O(5) quantum rotors on the square lattice with diagonals

Each site of the infinite square lattice with diagonals (both diagonals of every square are bonds) has a unit vector n with 5 components, whose squared angular momentum L² has levels l(l + 3). A site has 4 side bonds and 4 diagonal bonds.
H = ½ Σ L_i² − 2 Σ_side n_i·n_j − Σ_diagonal n_i·n_j.
Bound the ground-state energy per site, e.

Bounds are rounded outwards (lower ones down, upper ones up). Gaps come from the printed bounds.

Write the coupling as −6n·γn, where the matrix γ has 1/6 on side bonds and 1/12 on diagonal bonds. Then −1 ≤ γ ≤ 1, and dropping L² gives e ≥ −6. Next give each bond the share |γ_ij| of its ends' kinetic energy. Its ground state is rotation invariant, and there it is |γ_ij| times the pendulum L² − 12 cos θ, with cos θ = n_i·n_j, which is tridiagonal on the zonal harmonics C_l, since cos θ C_l = ((l + 3)C_(l+1) + l C_(l−1))/(2l + 3). Its off-diagonal entries are negative, so putting any positive numbers in place of the C_l bounds it by the least ratio of a row's value to its C_l. Successive ratios C_l/C_(l−1) = 0.39, 0.263, 0.188, 0.175, 1, 1, … give at least −4.681. The shares add up to ½ per site, so e ≥ −2.341.

Completing a square gives L_i² ≥ div F_i − F_i² for any tangent field F_i. For a matrix B = b(γ), let F_i be the part of (Bn)_i tangent to the sphere, and s = n_i·(Bn)_i. Then L_i² ≥ 4(B_ii − s) + s² − (Bn)_i², and s² − 4s ≥ −4. What is left of H is a quadratic form in unit vectors, which its extreme eigenvalue bounds, so
e ≥ 2 tr b − 2 − ½ max(b² + 12γ),
with the trace taken per site and the maximum over −1 ≤ γ ≤ 1. Closed walks, with steps u = 1/6 and v = 1/12, give tr γ² = 4u² + 4v² = 5/36, tr γ³ = 24u²v = 1/18, tr γ⁴ = 36u⁴ + 144u²v² + 36v⁴ = 11/192, tr γ⁵ = 480u⁴v + 720u²v³ = 55/1296 and tr γ⁶ = 400u⁶ + 4440u⁴v² + 3600u²v⁴ + 400v⁶ ≈ 0.0373, while tr γ = 0.
b = 3.14 − 1.91γ has tr b = 3.14 and b² + 12γ = 9.8596 + 0.0052γ + 3.6481γ² ≤ 13.513, so e ≥ −2.477.
b = 3.48 − 1.92γ − 1.1γ² has tr b ≈ 3.32722 and b² + 12γ = 12.1104 − 1.3632γ − 3.9696γ² + 4.224γ³ + 1.21γ⁴ ≤ 12.213, so e ≥ −1.453.
b = 3.48 − 1.78γ − 0.85γ² − 0.5γ³ has tr b ≈ 3.33417 and b² + 12γ = 12.1104 − 0.3888γ − 2.7476γ² − 0.454γ³ + 2.5025γ⁴ + 0.85γ⁵ + 0.25γ⁶ ≤ 12.125, so e ≥ −1.395.
The spherical model's b = √(12 − 12γ) has tr b ≥ 3.3681 by Gauss quadrature, so e ≥ −1.264, which is the spin-wave energy less 2.

From above, independent rotors with |ψ|² = exp(κ cos θ) have ⟨cos θ⟩ = m(κ) = I_(5/2)(κ)/I_(3/2)(κ) and energy ½κm − 6m². At κ = 4.8, m = 0.6379 and e ≤ −0.910. If |ψ|² is the distribution of the directions of correlated Gaussian vectors, the bound is only −0.781.

The table collects the lower bounds, by the degree of b. Gaps to −0.910 are relative to the best trial state's |e|, 0.910.
method | e ≥ | gap | seconds
single bonds | −2.341 | 157% | –
degree 1 | −2.477 | 172% | 0.004
degree 2 | −1.453 | 60% | 0.006
degree 3 | −1.395 | 53% | 0.006
degree 5 | −1.301 | 43% | 0.01
degree 8 | −1.274 | 40% | 0.06
square root | −1.264 | 39% | 0.09
So −1.264 ≤ e ≤ −0.910. Second-order perturbation theory gives −(2 × 4 + 2 × 1)/20 ≈ −0.500, above a trial state. Spin waves give −6 + 2 × 3.368 ≈ 0.74, above a trial state.

With N components, the coupling scaled as N(N − 1), and the better lower bound's gap relative to the size of the upper bound:
N | factor | e ≥ (bonds) | e ≥ (square root) | e ≤ | state | gap
2 | 0.1 | −0.254 | −0.193 | −0.118 | product | 64%
3 | 0.3 | −0.728 | −0.456 | −0.308 | product | 48%
9 | 3.6 | −8.24 | −4.04 | −3.10 | Gaussian | 30%
16 | 12 | −27.09 | −12.62 | −10.89 | Gaussian | 16%
32 | 49.6 | −111.06 | −50.05 | −46.52 | Gaussian | 7.6%